Temple's bound for an excited level of H₈⁷⁺ as a piece of the square lattice

Nuclei 1–8, each of charge 1, are fixed in the xy plane at (0,0), (0,1), (0,2), (1,0), (1,1), (1,2), (2,1) and (2,2), in units of 3. An electron in ℝ³, at distances r₁, …, r₈ from them, has H = −½Δ − 1/r₁ − … − 1/r₈ in atomic units. We enclose the lowest level E that transforms like x+y under C₂v, about the centroid, from a trial function's mean ⟨H⟩ and variance σ².

Bounds are rounded outwards (lower ones down, upper ones up), and gaps come from the printed numbers. Each basis's ⟨H⟩ and Eckart's numerator are rounded up, and ρ and Eckart's denominator down.

The point group C₂v makes the sites within {1,8}, {2,6} and {4,7} equivalent. The distances, which the sums use unrounded, are
site | to 1 | to 2 | to 3 | to 4 | to 5 | to 6 | to 7 | to 8 | others' charge/distance, summed
1 | 0 | 3 | 6 | 3 | 4.24 | 6.71 | 6.71 | 8.49 | 1.49
2 | 3 | 0 | 3 | 4.24 | 3 | 4.24 | 6 | 6.71 | 1.79
3 | 6 | 3 | 0 | 6.71 | 4.24 | 3 | 6.71 | 6 | 1.53
4 | 3 | 4.24 | 6.71 | 0 | 3 | 6 | 4.24 | 6.71 | 1.60
5 | 4.24 | 3 | 4.24 | 3 | 0 | 3 | 3 | 4.24 | 2.04

All trial functions below have E's symmetry. If ρ is at most the next level of that symmetry, then ⟨(H−E)(H−ρ)⟩ ≥ 0, so E ≥ ⟨H⟩ − σ²/(ρ − ⟨H⟩) once ⟨H⟩ < ρ. Birman–Schwinger with N Sturmian shells on each of the 8 sites and a bounded tail certifies these floors under the first three such levels:
N | lowest | second | third | time
2 | −5.56 | −5.56 | −5.56 | 30 ms
4 | −2.97 | −2.93 | −2.91 | 40 ms
6 | −2.45 | −2.32 | −2.21 | 0.1 s
8 | −2.35 | −2.17 | −1.99 | 0.3 s
12 | −2.314 | −2.113 | −1.896 | 6.4 s
So take ρ = −2.12.

As a first trial function u, add up
3e^(−0.5rᵢ²) + 2e^(−3rᵢ²) for i = 1, and its negative for i = 8;
e^(−0.1rᵢ²) + 10e^(−0.5rᵢ²) + 6e^(−3rᵢ²) for i = 2, and its negative for i = 6;
e^(−0.1rᵢ²) + 2e^(−0.5rᵢ²) + e^(−3rᵢ²) for i = 4, and its negative for i = 7.
With T = −½Δ and V = T − H, normalized u has ⟨T⟩ = 0.625, ⟨V⟩ = 2.853, ‖Tu‖² = 1.146, 2⟨Tu,Vu⟩ = 5.064 and ⟨V²⟩ = 9.230. So ⟨H⟩ is in [−2.229, −2.228] and σ² = ‖Hu‖² − ⟨H⟩² ≈ 1.146 − 5.064 + 9.230 − 4.965, from unrounded integrals, is at most 0.347, which gives E ≥ −2.229 − 0.347/0.108 ≥ −5.45.

Now give each site Gaussians with exponents 0.01×2.5ʲ, j = 0–32 for s, 0–16 for p, 0–7 for d and 2–5 for f, and keep their combinations of that symmetry; the interval integrals take 56 s. Temple uses the Ritz vector, and Lehmann's bound is Temple's maximized over the basis, which grows in j or in angular momentum, whichever gives the smaller σ². The split is the percentage of σ² within 0.12 of a site, from 0.12 to 1.2, and beyond 1.2 (uncertified).
basis | size | ⟨H⟩ | σ² ≤ | split | Temple | Lehmann | its gap/(−E)
s, j≤4 | 15 | −2.201 | 0.360 | 35/50/15 | −6.65 | −6.42 | 183%
s, j≤7 | 24 | −2.250 | 0.254 | 73/15/12 | −4.21 | −3.98 | 75%
s, j≤11 | 36 | −2.252 | 0.0841 | 50/14/36 | −2.89 | −2.86 | 26%
sp, j≤11 | 132 | −2.302 | 0.0399 | 88/4/8 | −2.53 | −2.50 | 8.6%
sp, j≤16 | 187 | −2.3029 | 0.00855 | 44/16/40 | −2.350 | −2.344 | 1.8%
spd, j≤16 | 275 | −2.3045 | 0.00423 | 85/3/12 | −2.328 | −2.327 | 0.98%
spd, j≤21 | 290 | −2.30453 | 0.00104 | 39/14/47 | −2.3102 | −2.3092 | 0.20%
spdf, j≤21 | 354 | −2.30468 | 0.000394 | 93/2/5 | −2.3069 | −2.3068 | 0.092%
spdf, j≤26 | 369 | −2.304687 | 6.43×10⁻⁵ | 59/11/30 | −2.30504 | −2.30501 | 0.014%
spdf, j≤32 | 387 | −2.304687 | 3.00×10⁻⁵ | 11/24/65 | −2.30485 | −2.30483 | 0.0062%
In the last row Temple's bound is 3.00×10⁻⁵/0.185 ≈ 0.00016 under ⟨H⟩, and beats the Sturmian floor −2.314.

Raising the top exponent from 2.3×10⁶ to 2.2×10⁸ divides σ² by 6.1 and lifts Temple's bound by 0.0019, while the unrounded ⟨H⟩ moves by less than 10⁻⁹. A missing cusp costs variance in proportion to (charge × ψ)² at the site. The best ψ has |ψ| = 0.13 at {1,8}, |ψ| = 0.35 at {2,6}, |ψ| < 0.0001 at {3}, |ψ| = 0.13 at {4,7} and |ψ| < 0.0001 at {5}, which, counting every site, predicts shares of 11%, 78%, <1%, 11% and <1%; within 0.12 of the sites, the row spdf, j≤21 has 12%, 78%, <1%, 10% and <1%.

Leaving out some of the 387 functions moves the two unrounded bounds as follows:
left out | ⟨H⟩ rises by | Lehmann falls by
j>11 | 5.5×10⁻⁶ | 0.16
exponents up to 0.025 | 4.2×10⁻⁸ | 8.0×10⁻⁷
p | 0.0017 | 0.032
d | 0.00045 | 0.0073
f | 0.00015 | 0.0024
those on {1,8} | 0.0068 | 0.023
those on {2,6} | 0.046 | 0.056
those on {3} | 2.8×10⁻⁵ | 0.00068
those on {4,7} | 0.0055 | 0.0044
those on {5} | 0.00064 | 0.012

The second level's floor from N = 6, −2.32, is under E itself and can't serve as ρ. With ρ = −2.17 from N = 8, Temple's last gap would be 0.00022 in place of 0.00016. Lehmann's method with two levels under ρ = −1.9 gives E ≥ −2.30475. Its floor for the second level of this symmetry, with the second Ritz value, puts that level in [−2.09811, −2.09798], which is [0.20657, 0.20677] above E. By Eckart's inequality, at most (⟨H⟩ − E)/(ρ − E) ≤ 6.3×10⁻⁵/0.184 ≤ 0.00035 of the last Ritz vector's squared norm lies outside the true state. Altogether −2.30475 ≤ E ≤ −2.304687.